The lowest energy per electron in the attractive Hubbard model on a chain with triangles, 9-rings and five sites per cell

Spin-½ electrons move on an infinite one-dimensional lattice with sites A, B, C, D and E in each cell. Each cell's bonds, with the far end's cell offset in brackets, are of four types:
  α: A–C, D–C(1)
  β: A–D
  γ: A–E, D–E
  δ: B–E(1), E–B(1)
Coordination numbers are 3 for A and D, 2 for B and C, and 4 for E.

  H = −Σ_bonds t T_ij + Σ_sites U d_i,

with T_ij = Σ_σ (c†_iσ c_jσ + h.c.), n_i = n_i↑ + n_i↓ and d_i = n_i↑ n_i↓. Here t = 1 and U = −8. What is the least x = x_c for which H + xN ≥ 0 at every electron number N? Then −x_c is the infimum of the energy per electron.

Bounds are rounded outwards (lower ones down, upper ones up), and Lanczos's values of Δ up; a tiny safety margin can shift even round values. Percentages come from the printed bounds.

A lower bound on x_c. A pair of energy Δ shows that x_c ≥ −Δ/2. At wave number k the one-electron levels solve ε⁵ − (7 + 2 cos 2k)ε³ + (2 + 2 cos k)ε² + (8 − 2 cos k + 6 cos 2k)ε − 6 cos k − 2 cos 3k = 0. Apply 2 c†_A↑ c†_A↓ + c†_B↑ c†_B↓ + c†_C↑ c†_C↓ + 2 c†_D↑ c†_D↓ + 3 c†_E↑ c†_E↓, summed over the cells R with phase exp(ikR) at k = 0, to the empty lattice. Lanczos's recursion from this state has the diagonal elements −8, −65/58, ≈−0.29908, ≈−0.51812, ≈−2.5457 and squared couplings 232/19, ≈7.2232, ≈5.9221, ≈9.8932. Numbers marked ≈ are rounded from exact fractions, which the later steps use. Two vectors give Δ = −529/116 − √(159201/13456 + 232/19) ≤ −9.4635, and further ones −9.5879, −9.5978 and −9.5998.
A larger basis has every configuration, up to translation, that H reaches in a few steps from a pair within one site. With 119 of them, the lowest Δ is about −9.601 at k = 0, −9.579 at π/6, −9.531 at π/3, −9.499 at π/2, −9.508 at 2π/3, −9.545 at 5π/6 and −9.566 at π. At k = 0 the proved bounds are:
steps | configurations | x_c is at least
1 | 19 | 4.7426
2 | 41 | 4.7964
3 | 71 | 4.8002
4 | 119 | 4.8006
6 | 217 | 4.8007
Going on to 517 configurations adds nothing at this precision.
One electron at k = 0 has energy at most −2.9427, so x_c ≥ 2.9427, which is no better.

An upper bound. Spread the terms of one cell of H + xN over equivalent places in a cluster operator h, or in several (I, II, …). The whole is then a positive sum of symmetric copies of these, so if the empty state is lowest in each, it is an exact ground state. The table has the least x for which this was proved, with each type of term's total shared equally and with the shares optimized. In equal sharing, each of several clusters counts once for every symmetric copy that it has per cell. The equivalent sites are A ~ D. Sites are named by position, so B1 is site B of cell 1.
row | sites | bonds | equal weights | optimized | excess over 4.8007 | seconds
(a) | A0 D0; A0 E0; A0 C0; B0 E1 | 1β; 1γ; 1α; 1δ | 6.001 | 5.522 | 15% | 0.1
(b) | A0 D0 E0; A0 C0 E0; B0 A1 E1 | 1β 2γ; 1α 1γ; 1γ 1δ | 5.982 | 5.198 | 8.3% | 0.3
(c) | A0 D0 E0; D0 A1 C1; E0 B1 E2 | 1β 2γ; 2α; 2δ | 6.536 | 5.143 | 7.1% | 0.2
(d) | A0 C0 D0 E0; A0 D0 E0 B1 | 1α 1β 2γ; 1β 2γ 1δ | 5.636 | 5.074 | 5.7% | 0.2
(e) | A0 C0 D0 E0; B0 E1 B2 E3 | 1α 1β 2γ; 3δ | 5.463 | 5.036 | 4.9% | 0.3
(f) | A0 D0 E0 B1 C1 | 1α 1β 2γ 1δ | 5.119 | 5.061 | 5.4% | 0.1
(g) | A0 D0 E0 A1 B1 C1 | 2α 1β 2γ 1δ | 5.265 | 5.046 | 5.1% | 0.5
(h) | B0 A1 C1 D1 E1 B2 | 1α 1β 2γ 2δ | 5.066 | 4.939 | 2.9% | 0.3
(i) | A0 B0 D0 E0 A1 C1 E1 | 2α 1β 3γ 1δ | 5.575 | 5.123 | 6.7% | 2
(j) | B0 A1 C1 D1 E1 B2 C2 | 2α 1β 2γ 2δ | 4.922 | 4.922 | 2.5% | 0.8

Row (a), with sites numbered from 1 as listed, has bonds β 12 in I, γ 12 in II, α 12 in III and δ 12 in IV. At x = 5.53, take
  h on I = −T_12 − 5.859(d_1 + d_2)/2 + 3.949(n_1 + n_2)/2.
  h on II = −2 T_12 − 10.065 d_1 − 4.789 d_2 + 6.053 n_1 + 3.159 n_2.
  h on III = −2 T_12 − 0.076 d_1 − 8 d_2 + 1.058 n_1 + 5.53 n_2.
  h on IV = −2 T_12 − 8 d_1 − 3.211 d_2 + 5.53 n_1 + 2.371 n_2.
With 1, 2, … electrons the lowest levels are all positive: about 0.97, 0.005, 1.99, 2.04 on I; 2.14, 0.009, 4.06, 3.57 on II; 0.29, 0.01, 3.20, 5.10 on III; 1.40, 0.01, 4.09, 4.59 on IV. So x_c ≤ 5.53. The table's 5.522 has a separate certificate, not shown, with less rounded coefficients.

Row (b) has bonds β 12, γ 13 23 in I, α 12, γ 13 in II and γ 23, δ 13 in III. At x = 5.2, take
  h on I = −T_12 − 0.615(T_13 + T_23)/2 − 9.69(d_1 + d_2)/2 + 0.15 d_3 + 5.896(n_1 + n_2)/2 + 0.098 n_3.
  h on II = −2 T_12 − 0.653 T_13 − 6.743 d_1 − 8 d_2 + 0.152 d_3 + 4.375 n_1 + 5.2 n_2 + 0.119 n_3.
  h on III = −0.732 T_23 − 2 T_13 + 0.433 d_2 − 8 d_1 − 8.302 d_3 + 0.129 n_2 + 5.2 n_1 + 4.983 n_3.
The levels are all positive: about 0.0009, 0.001, 0.34, 0.66, 2.14, 2.45 on I; 0.0007, 0.003, 0.42, 0.74, 4.27, 4.80 on II; 0.002, 0.003, 0.33, 0.94, 4.01, 4.76 on III. So x_c ≤ 5.2. The table's 5.198 has a separate certificate.

Row (e) has bonds α 12, β 13, γ 14 34 in I and δ 12 23 34 in II. At x = 5.04, take
  h on I = −2 T_12 − T_13 − 1.892 T_14 − 0.108 T_34 − 16.459 d_1 + 0.459 d_3 − 8 d_2 − 4.395 d_4 + 9.923 n_1 + 0.157 n_3 + 5.04 n_2 + 2.749 n_4.
  h on II = −0.373 T_12 − T_23 − 0.627 T_34 − 0.555 d_1 − 7.445 d_3 − 3.7 d_2 + 0.095 d_4 + 0.473 n_1 + 4.567 n_3 + 2.185 n_2 + 0.106 n_4.
The levels are all positive: about 0.005, 0.006, 0.25, 0.80, 1.74, 2.30, 6.55, 7.34 on I; 0.008, 0.003, 0.08, 0.18, 0.64, 0.78, 2.70, 3.06 on II. So x_c ≤ 5.04. The table's 5.036 has a separate certificate.

Row (h) has bonds α 23, β 24, γ 25 45, δ 15 56. At x = 4.94, take
  h = −2 T_23 − T_24 − 1.725 T_25 − 0.275 T_45 − 2(T_15 + T_56)/2 − 15.622 d_2 − 0.378 d_4 − 8(d_1 + d_6)/2 − 8 d_3 − 8 d_5 + 9.278 n_2 + 0.602 n_4 + 4.94(n_1 + n_6)/2 + 4.94 n_3 + 4.94 n_5.
The levels are all positive: about 0.40, 0.002, 0.57, 0.61, 1.42, 1.42, 2.34, 2.51, 4.60, 4.86, 9.00, 9.40. So x_c ≤ 4.94. The table's 4.939 has a separate certificate.

Result: 4.8007 ≤ x_c ≤ 4.922. So no larger complex can lie more than 0.1213 per electron below the best of the trial states. The upper bound comes from row (j), by a separate certificate that is not shown.